Lowest level of a polyomino of 17 squares with free and repulsive walls

A · · · ·
B · C D E
F G H I J
K L M N O
P · Q · ·

In the union of these 17 unit squares, a particle has the energy ∫|∇ψ|² + ∮αψ², so that ∂ψ/∂n + αψ = 0 on the boundary. Here α = 2 along the right of P, the top of G and the right of Q; and α = 0 (free, or Neumann) on every other wall. Bound the lowest eigenvalue λ, in the continuum. Also bound s = ∫ψ² over the walls with α = 2, for the normalized ground state.

Bounds are rounded outwards (lower ones down, upper ones up). Gaps and the bounds on s come from the printed numbers.

A constant ψ gives λ ≤ (2×3)/17 = 6/17. Along a straight run of squares, the energy per unit probability is at least the lowest level of an interval with the same length and end coefficients.

direction | runs | length | α at the ends | level ≥
along x | A, B | 1 | 0, 0 | 0
along x | CDE | 3 | 0, 0 | 0
along x | FGHIJ, KLMNO | 5 | 0, 0 | 0
along x | P, Q | 1 | 0, 2 | 1.159
along y | ABFKP | 5 | 0, 0 | 0
along y | CHMQ | 4 | 0, 0 | 0
along y | DIN, EJO | 3 | 0, 0 | 0
along y | GL | 2 | 0, 2 | 0.399

No square's two runs are cheaper than A's, so slicing gives only λ ≥ 0.

From above, try a piecewise bilinear ψ with these corner values:

 8  7  ·  ·  ·  ·
 7  7 13 14 17 18
 6  4  8 14 17 18
 5  6  8 12 15 17
 4  4  7  7 15 17
 4  1  6  2  ·  ·

Summed over A to Q, ∫|∇ψ|² = (4 + 34 + 136 + 54 + 6 + 12 + 64 + 160 + 78 + 28 + 16 + 52 + 94 + 244 + 24 + 36 + 94)/6 = 568/3 and ∫ψ² = (1894 + 1312 + 5464 + 8676 + 11028 + 996 + 1552 + 4048 + 7608 + 10114 + 820 + 1432 + 2644 + 5518 + 9228 + 396 + 1132)/36 = 36931/18. The integral of ψ² is 200/3 where α = 2. So λ ≤ 5808/36931 ≤ 0.1573.

Hersch's method gives each shared edge its own number p, and adds p∫ψ² over that edge to the energy on one side and −p∫ψ² on the other, which changes nothing in total. Each square then separates into intervals with these Robin coefficients at their ends (α at walls), and λ is at least the lowest square's level. The table gives each interval's two coefficients and its ground state, with rounded constants and coordinates measured within the square, and adds up the exact levels, each rounded down.

square | x ends: ground state | y ends: ground state | level ≥
A | (0, 0): 1 | (0.11, 0): cos(0.326(1−y)) | 0.106
B | (0, 0): 1 | (0.24, −0.11): cos(0.315y − 0.65) | 0.099
C | (0, −0.13): cosh(0.369x) | (0.26, 0): cos(0.489(1−y)) | −0.136 + 0.238 = 0.102
D | (0.13, −0.07): cos(0.223x − 0.53) | (0.05, 0): cos(0.222(1−y)) | 0.049 + 0.049 = 0.098
E | (0.07, 0): cos(0.262(1−x)) | (0.04, 0): cos(0.199(1−y)) | 0.068 + 0.039 = 0.107
F | (0, 0.32): cos(0.537x) | (0.08, −0.24): cosh(0.435y + 0.19) | 0.288 − 0.190 = 0.098
G | (−0.32, −0.74): cosh(1.11x − 0.30) | (0.12, 2): sin(1.15(1−y) + 0.52) | −1.225 + 1.327 = 0.102
H | (0.74, −0.19): cos(0.587x − 0.90) | (0.05, −0.26): cosh(0.489y + 0.10) | 0.344 − 0.240 = 0.104
I | (0.19, −0.11): cos(0.240x − 0.67) | (0.1, −0.05): cos(0.210y − 0.44) | 0.057 + 0.044 = 0.101
J | (0.11, 0): cos(0.326(1−x)) | (0.04, −0.04): exp(0.04y) | 0.106 − 0.002 = 0.104
K | (0, −0.36): cosh(0.638x) | (0.79, −0.08): cos(0.721y − 0.83) | −0.408 + 0.519 = 0.111
L | (0.36, −0.08): cos(0.479x − 0.64) | (0, −0.12): cosh(0.353y) | 0.229 − 0.125 = 0.104
M | (0.08, −0.44): cosh(0.669x + 0.12) | (0.79, −0.05): cos(0.747y − 0.81) | −0.448 + 0.557 = 0.109
N | (0.44, −0.15): cos(0.452x − 0.77) | (0, −0.1): cosh(0.322y) | 0.204 − 0.104 = 0.100
O | (0.15, 0): cos(0.378(1−x)) | (0, −0.04): cosh(0.201y) | 0.142 − 0.041 = 0.101
P | (0, 2): cos(1.08x) | (0, −0.79): cosh(1.02y) | 1.159 − 1.049 = 0.110
Q | (0, 2): cos(1.08x) | (0, −0.79): cosh(1.02y) | 1.159 − 1.049 = 0.110

Hence λ ≥ 0.098, set by D and F. Subdividing tightens this. Each row below uses the optimal p on its grid for the lower bound, and Rayleigh–Ritz with piecewise biquadratic functions for the upper one. Graded parts grow as 1:3:5:… from both ends.

parts per side | numbers p | functions | lower | upper | gap/upper | time
1 | 22 | 93 | 0.103 | 0.128 | 20% | 10 ms
2 equal | 112 | 321 | 0.113 | 0.125 | 9.6% | 20 ms
4 graded | 496 | 1185 | 0.1195 | 0.1228 | 2.7% | 50 ms
8 graded | 2080 | 4545 | 0.12155 | 0.12243 | 0.72% | 0.2 s
16 graded | 8512 | 17793 | 0.12213 | 0.12237 | 0.20% | 1.4 s

If α = 2 is changed to β, the old ground state shows that the new level is at most 0.12237 + (β − 2)s.

β | lower | upper | hence
1 | 0.09092 | 0.09112 | s ≤ 0.0315
1.8 | 0.11751 | 0.11787 | s ≤ 0.0243
2.2 | 0.12591 | 0.12634 | s ≥ 0.0177
3 | 0.13782 | 0.13837 | s ≥ 0.0154

The best biquadratic trial state has s = 0.0211, with 55.0% along the top of G, 32.7% along the right of Q and 12.3% along the right of P.